Inner projections for two particles on a 3-sphere, with Lorentzian repulsion

Two spin-½ fermions on the surface of a 3-sphere in ℝ⁴ have H = −½(∇₁² + ∇₂²) + V, with V = 30/(1 + r²) along the chord r, for unit radius. E is the lowest level of symmetry ¹D°, whose states are functions of r times (x₁y₂ − x₂y₁)(z₁ − z₂) + (x₁z₂ − x₂z₁)(y₁ − y₂).

Bounds are rounded outwards (lower ones down, upper ones up). Gaps come from the printed numbers.

Write the state as f(r) times the free state with orbital momenta 1 and 2. On f, H = 11/2 + K + V, and means ⟨…⟩ have the weight r⁶(4 − r²)^(3/2) on [0, 2]. Here Krᵏ = ¼k(k + 10) rᵏ − k(k + 5) rᵏ⁻², so Kr² = −14 + 6r² and Kr³ = −24r + (39/4)r³. Its levels are 0, 6, 14, 24, … ⟨Krᵏ⟩ = 0 and ⟨r⟩ = μ = (16384/3465)/π ≈ 1.505105 give ⟨r²⟩ = 7/3, ⟨r³⟩ = (32/13)μ, ⟨r⁴⟩ = 6, ⟨r⁵⟩ = (256/39)μ, ⟨r⁶⟩ = 33/2, ⟨r⁷⟩ = (4096/221)μ and ⟨r⁸⟩ = 143/3.

Schwarz's inequality gives V ≥ |g⟩⟨g|/⟨g²/V⟩ for any g. Choosing g = (K − ε)f makes this weaker repulsion solvable: it lifts as many of K's levels above ε as the quadratic form G = ⟨fg⟩ + ⟨g²/V⟩ has negative directions. Try f = 1, with Kf = 0 and 1/V = (1 + r²)/30:
⟨(1 + r²)f²⟩ = ⟨1 + r²⟩ = 1 + 7/3 = 10/3.
So G = (1/9)ε² − ε, negative from 0 to 9.000. K's next level is 6, so this proves only E − 11/2 ≥ 6.

At ε = 8.807, two levels must be lifted:
f = 1 − 0.257r² − 0.0809r³
g = −5.209 + 1.9416r + 0.721399r² − 0.0762887r³
⟨fg⟩ ≈ −0.3857
⟨g²/V⟩ ≈ 0.1319;
f = 1 + 1.07r² + 0.536r³
g = −23.787 − 12.864r − 3.00349r² + 0.505448r³
⟨fg⟩ ≈ ⟨−23.787 − 12.864r − 28.45558r² − 26.008864r³ − 10.108838r⁴ − 1.0690413r⁵ + 0.27092013r⁶⟩ ≈ −272.64921
⟨g²/V⟩ ≈ ⟨18.860712 + 20.399731r + 29.13973r² + 22.173985r³ + 10.146244r⁴ + 1.6730464r⁵ − 0.12425788r⁶ − 0.1012072r⁷ + 0.0085159227r⁸⟩ ≈ 272.64802.
G ≈ [[−0.2538, 9.30×10⁻⁵], [9.30×10⁻⁵, −0.00119]] is negative definite, so E − 11/2 ≥ 8.807. Bazley's projection on 1, 2, 4 and 8 of K's eigenfunctions gives 6.000, 8.8050, 8.8070374 and 8.807039199.

Building f from the first n of 1, r², r³, …, with Rayleigh–Ritz in the same, encloses E − 11/2. Gaps are relative to V's shift of this level, about 8.81.
n | lower | upper | gap | time
2 | 8.8050 | 8.8111 | 0.069% | 10 ms
3 | 8.8070361 | 8.8070418 | 6.5×10⁻⁵% | 50 ms
4 | 8.80703861 | 8.80703948 | 9.9×10⁻⁶% | 10 ms
6 | 8.8070391988 | 8.8070392000 | 1.4×10⁻⁸% | 20 ms
So, with Bazley's lower bound, 14.307039199 ≤ E ≤ 14.3070392000.